Intermediate Hamiltonians for a potential that changes its power in two dimensions

In the continuum in two dimensions, H = −∇² + V(r) (ħ = 1, mass ½), with V(r) = 0.5r√(1 + r²). Bound the lowest level E with |m| = 1 and with |m| = 2, by splitting off a solvable harmonic Hamiltonian H₀ and projecting the rest on N functions. Errors, in brackets, are relative to the kinetic energy.

Bounds are rounded outwards (lower ones down, upper ones up). Errors come from the printed numbers.

Write H = H₀ + W with W > 0. By Cauchy–Schwarz, W ≥ Σ|i⟩(B⁻¹)ᵢⱼ⟨j| for any N functions, where Bᵢⱼ = ⟨i|1/W|j⟩. Bazley takes H₀'s lowest eigenstates, so the levels are bounded below by those of an N×N matrix, but capped at the first level of H₀ that is left out. Ritz's upper bound uses ⟨i|W|j⟩ in place of B⁻¹. Integrals and eigenvalues are enclosed in interval arithmetic, and errors are measured from the middle of a validated node count's interval. The tables give that matrix's lowest eigenvalue, the cap, and the resulting bounds.

For |m| = 1, 3.05064277 < E < 3.05064278, with a kinetic energy near 1.42, and the next level is between 5.883615 and 5.883616, with a kinetic energy near 2.84. The base potential 0.49r² leaves W = 0.5r√(1 + r²) − 0.49r². H₀'s levels begin 2.8, 5.6 and 8.4, and its first two reduced radial functions are r^(3/2) e^(−7r²/20) and (1 − 7r²/20)r^(3/2) e^(−7r²/20). In the first, ⟨1/W⟩ ≈ 4.08489, whose inverse 0.244805 replaces ⟨W⟩ ≈ 0.251086. For N = 2, with normalized functions, B ≈ [[4.08489, 0.562005], [0.562005, 3.74361]] and B⁻¹ ≈ [[0.249968, −0.0375261], [−0.0375261, 0.272755]].
N | matrix's lowest | cap | lower | Ritz | lower, next level
1 | 3.04480 | 5.6 | 3.0448 (0.41%) | 3.05109 (0.031%) | 5.60 (10%)
2 | 3.04947 | 8.4 | 3.0494 (0.088%) | 3.050669 (0.0018%) | 5.873 (0.37%)
3 | 3.0499596 | 11.2 | 3.04995 (0.049%) | 3.0506524 (0.00068%) | 5.8818 (0.064%)
4 | 3.050201 | 14 | 3.05020 (0.031%) | 3.0506473 (0.00032%) | 5.8825 (0.039%)
6 | 3.050425 | 19.6 | 3.05042 (0.016%) | 3.0506442 (0.00010%) | 5.88309 (0.019%)

Lowering the base to 0.49r² − 4.2 makes W more nearly constant, but lowers the caps. In its lowest state, ⟨1/W⟩ ≈ 0.22467985, whose inverse 4.450777 replaces ⟨W⟩ ≈ 4.45109. For N = 2, with normalized functions, B ≈ [[0.224679851, 0.00172954950], [0.00172954950, 0.223053926]] and B⁻¹ ≈ [[4.4510431, −0.034513176], [−0.034513176, 4.4834884]].
N | matrix's lowest | cap | lower | Ritz | lower, next level
1 | 3.050777 | 1.4 | 1.40 (116%) | 3.05109 (0.031%) | 1.40 (158%)
2 | 3.0506226 | 4.2 | 3.050622 (0.0015%) | 3.050669 (0.0018%) | 4.20 (59%)
3 | 3.0506268 | 7 | 3.050626 (0.0012%) | 3.0506524 (0.00068%) | 5.883584 (0.0011%)
4 | 3.0506314 | 9.8 | 3.050631 (0.00083%) | 3.0506473 (0.00032%) | 5.883590 (0.00090%)
6 | 3.05063677 | 15.4 | 3.0506367 (0.00043%) | 3.0506442 (0.00010%) | 5.883601 (0.00051%)
The cap sets the lower bound on E at N = 1.
The lowered base gives the better lower bound on E at N = 2, 3, 4 and 6.

For |m| = 2, 4.47499706 < E < 4.47499707, with a kinetic energy near 2.13, and the next level is between 7.304925 and 7.304926, with a kinetic energy near 3.54. With the base 0.49r², H₀'s levels begin 4.2, 7 and 9.8, and its first two reduced radial functions are r^(5/2) e^(−7r²/20) and (1 − 7r²/30)r^(5/2) e^(−7r²/20). In the first, ⟨1/W⟩ ≈ 3.68749, whose inverse 0.271187 replaces ⟨W⟩ ≈ 0.275392. For N = 2, with normalized functions, B ≈ [[3.687488, 0.4264730], [0.4264730, 3.420891]] and B⁻¹ ≈ [[0.275155, −0.0343028], [−0.0343028, 0.296598]].
N | matrix's lowest | cap | lower | Ritz | lower, next level
1 | 4.47119 | 7 | 4.4711 (0.18%) | 4.47540 (0.019%) | 7.00 (8.6%)
2 | 4.474738 | 9.8 | 4.47473 (0.013%) | 4.4750051 (0.00038%) | 7.2970 (0.22%)
3 | 4.474868 | 12.6 | 4.47486 (0.0064%) | 4.4749996 (0.00012%) | 7.30442 (0.014%)
4 | 4.4749217 | 15.4 | 4.474921 (0.0036%) | 4.4749982 (0.000053%) | 7.30466 (0.0075%)
6 | 4.4749658 | 21 | 4.474965 (0.0015%) | 4.47499736 (0.000014%) | 7.30481 (0.0033%)

Lowering the base to 0.49r² − 4.2 makes W more nearly constant, but lowers the caps. In its lowest state, ⟨1/W⟩ ≈ 0.2234569, whose inverse 4.475136 replaces ⟨W⟩ ≈ 4.475392. For N = 2, with normalized functions, B ≈ [[0.223456875, 0.00164481421], [0.00164481421, 0.221994619]] and B⁻¹ ≈ [[4.4753805, −0.033159225], [−0.033159225, 4.5048594]].
N | matrix's lowest | cap | lower | Ritz | lower, next level
1 | 4.475136 | 2.8 | 2.80 (79%) | 4.47540 (0.019%) | 2.80 (127%)
2 | 4.47499195 | 5.6 | 4.4749919 (0.00024%) | 4.4750051 (0.00038%) | 5.60 (48%)
3 | 4.47499335 | 8.4 | 4.4749933 (0.00018%) | 4.4749996 (0.00012%) | 7.304915 (0.00030%)
4 | 4.47499461 | 11.2 | 4.4749946 (0.00012%) | 4.4749982 (0.000053%) | 7.3049180 (0.00021%)
6 | 4.47499595 | 16.8 | 4.4749959 (0.000055%) | 4.47499736 (0.000014%) | 7.3049219 (0.00010%)
The cap sets the lower bound on E at N = 1.
The lowered base gives the better lower bound on E at N = 2, 3, 4 and 6.